The spatial extent of HOAl from energy bounds alone

HOAl is linear, in the order H–O–Al along z. It has O–H = 0.96 Å and O–Al = 1.69 Å. Ĥ is the Coulomb Hamiltonian of 10 electrons (12 more are frozen) in 9 orbitals: 5σ² 6σ² 2π⁴ 7σ² of Hartree–Fock (RHF) in cc-pVDZ, and the span of their 4 most occupied MP2 natural virtuals. Its rounded integrals define a finite-basis problem, not the continuum one. Energies are in mEh, with totals counted from E(RHF) = −317.405 Eh. The Fock levels are 5σ −1291 (78% on O), 6σ −704 (64% on O), 2π −488 (94% on O), 7σ −314 (95% on Al), 3π 552, 8σ 738 (43% on Al) and 9σ 838. Percentages are uncertified weights of orbitals on atoms and, below, of vectors in excitations i → a of the RHF determinant (only the largest are listed).

ψ is the lowest of 1436 ¹A₁ states (in C₂v), and A is the spatial extent, Σr² over the 10 active electrons, about the centre of nuclear charge (in a₀²). Operators are projected on these states. Enclose ⟨A⟩ in ψ from the concavity of the lowest energy of Ĥ + λA, using a sharp floor under the second level and these trial states, found anew at each λ in fixed orbitals: configuration interaction with at most a given number of unpaired electrons, the seniority. Bounds are rounded outwards. Widths are taken from the printed bounds; other table entries, intermediate steps and diagnostics use unrounded values.

As exceptions, the worked example's bounds on ⟨A⟩, its δ, each λ* and ratios quoted in the text come from the printed numbers. The Ritz bound U is rounded up, and Temple's L down.

Shell by shell, RHF gives 2×5.622 (5σ) + 2×6.649 (6σ) + 4×5.639 (2π) + 2×13.638 (7σ) ≈ 74.37. A's spectrum lies between A₋ = 44.5 and A₊ = 109.5. With ψ as a trial state, the lowest ¹A₁ level of Ĥ + λ(A − 74.4) obeys E₀(λ) ≤ E₀(0) + λ(⟨A⟩ − 74.4). So ⟨A⟩ is enclosed by a Ritz bound U ≥ E₀(0) and Temple's L = E − σ²/(β − E) ≤ E₀(±λ), where E and σ are a trial state's mean energy and spread. β is the second level (at λ = 0, 96% 2π → 3π) rounded down, and is proved by an untimed Cholesky factorization after lifting the lowest state. λ is in mEh per a₀².

Seniority 2 (546 functions) has U = −43.3. At λ = 50, L = −212.56 − 378.30²/(363 + 212.56) ≈ −461.3, so ⟨A⟩ ≥ 74.4 + (−461.3 + 43.3)/50 ≈ 66. At λ = −50, L = −195.98 − 380.08²/(303 + 195.98) ≈ −485.5, so ⟨A⟩ ≤ 74.4 + (−43.3 + 485.5)/50 ≈ 84.
λ | E | σ | β | L | ⟨A⟩
−100 | −572.7 | 477 | −202 | −1185.8 | ≤ 86
−50 | −196.0 | 380 | 303 | −485.5 | ≤ 84
−20 | −70.6 | 406 | 475 | −372.6 | ≤ 91
−10 | −50.7 | 413 | 509 | −356.1 | ≤ 106
0 | −43.4 | 416 | 532 | −344.9 | –
10 | −49.4 | 414 | 542 | −339.4 | ≥ 44
20 | −69.4 | 407 | 538 | −341.7 | ≥ 59
50 | −212.6 | 378 | 363 | −461.3 | ≥ 66
100 | −696.7 | 486 | −145 | −1124.0 | ≥ 63

Summed over excited states, the uncertified curvature −E₀″(0) is χ = 2×1.66²/770 (65% 7σ → 8σ) + 2×3.63²/869 (54% 7σ → 9σ) + 2×4.72²/1053 (92% 6σ → 8σ) + 2×2.62²/1258 (53% 6σ → 9σ) + … ≈ 0.119. If the uncertainty δ = U − L(0) = 301.6 and χ stayed constant, ±λ would give a width of 2δ/λ + χλ, which is least, 17, at λ* = √(603.2/0.119) ≈ 71. Of the actual 18, rounding aside, about 49% comes from the errors of L, 35% from curvature and the rest from the error of U.

For each trial space, trying round λ in a range set by λ*, the excitation gap and A's spread, and with the width in units of 0.145, the distance from RHF's 74.375 to the uncertified true 74.520:
trial | dimension | ms each | δ | λ* | best λ tried | lower | upper | width
RHF | 1 | <0.1 | 550 | 96 | ±50 | 46 | 108 | 430
seniority 0 | 126 | 1 | 320 | 73 | ±20 | 55 | 96 | 280
seniority 2 | 546 | 20 | 300 | 71 | ±50 | 66 | 84 | 120
seniority 4 | 1066 | 130 | 7.6 | 11 | ±10 | 72.8 | 75.9 | 21
seniority 6 | 1366 | 280 | 4.4 | 8.6 | ±10 | 73.5 | 75.6 | 14

From seniority 2 to seniority 6, δ shrinks 68-fold and the width 8.6-fold. Every interval contains the RHF value, 74.37, so the direction of the correlation shift is not decided. Of the uncertified shift, 0.145, changes of occupation (chiefly 6σ −0.023, 2π −0.053, 3π +0.054, 8σ +0.017 and 9σ +0.023) supply 0.198. The other −0.053 is off-diagonal, A_pq times the density matrix, with its largest terms from 2π–3π (4×1.82×0.0222 ≈ 0.16), 6σ–9σ (2×2.91×(−0.0137) ≈ −0.080) and 7σ–9σ (2×3.30×(−0.00919) ≈ −0.061).

Varying O–Al, with new orbitals but λ kept near its best value above, seniority 6 gives:
O–Al | RHF value | β − U | δ | λ | lower | upper
1.50 Å | 67.71 | 670 | 2.7 | ±10 | 67.1 | 68.7
1.69 Å | 74.37 | 643 | 4.4 | ±10 | 73.5 | 75.6
2.00 Å | 86.79 | 613 | 3.3 | ±5 | 85.8 | 88.0
2.30 Å | 100.88 | 591 | 3.1 | ±5 | 99.8 | 102.1
2.70 Å | 123.04 | 561 | 3.2 | ±5 | 121.7 | 124.4

So ⟨A⟩ rises at each step from 1.50 Å to 2.70 Å.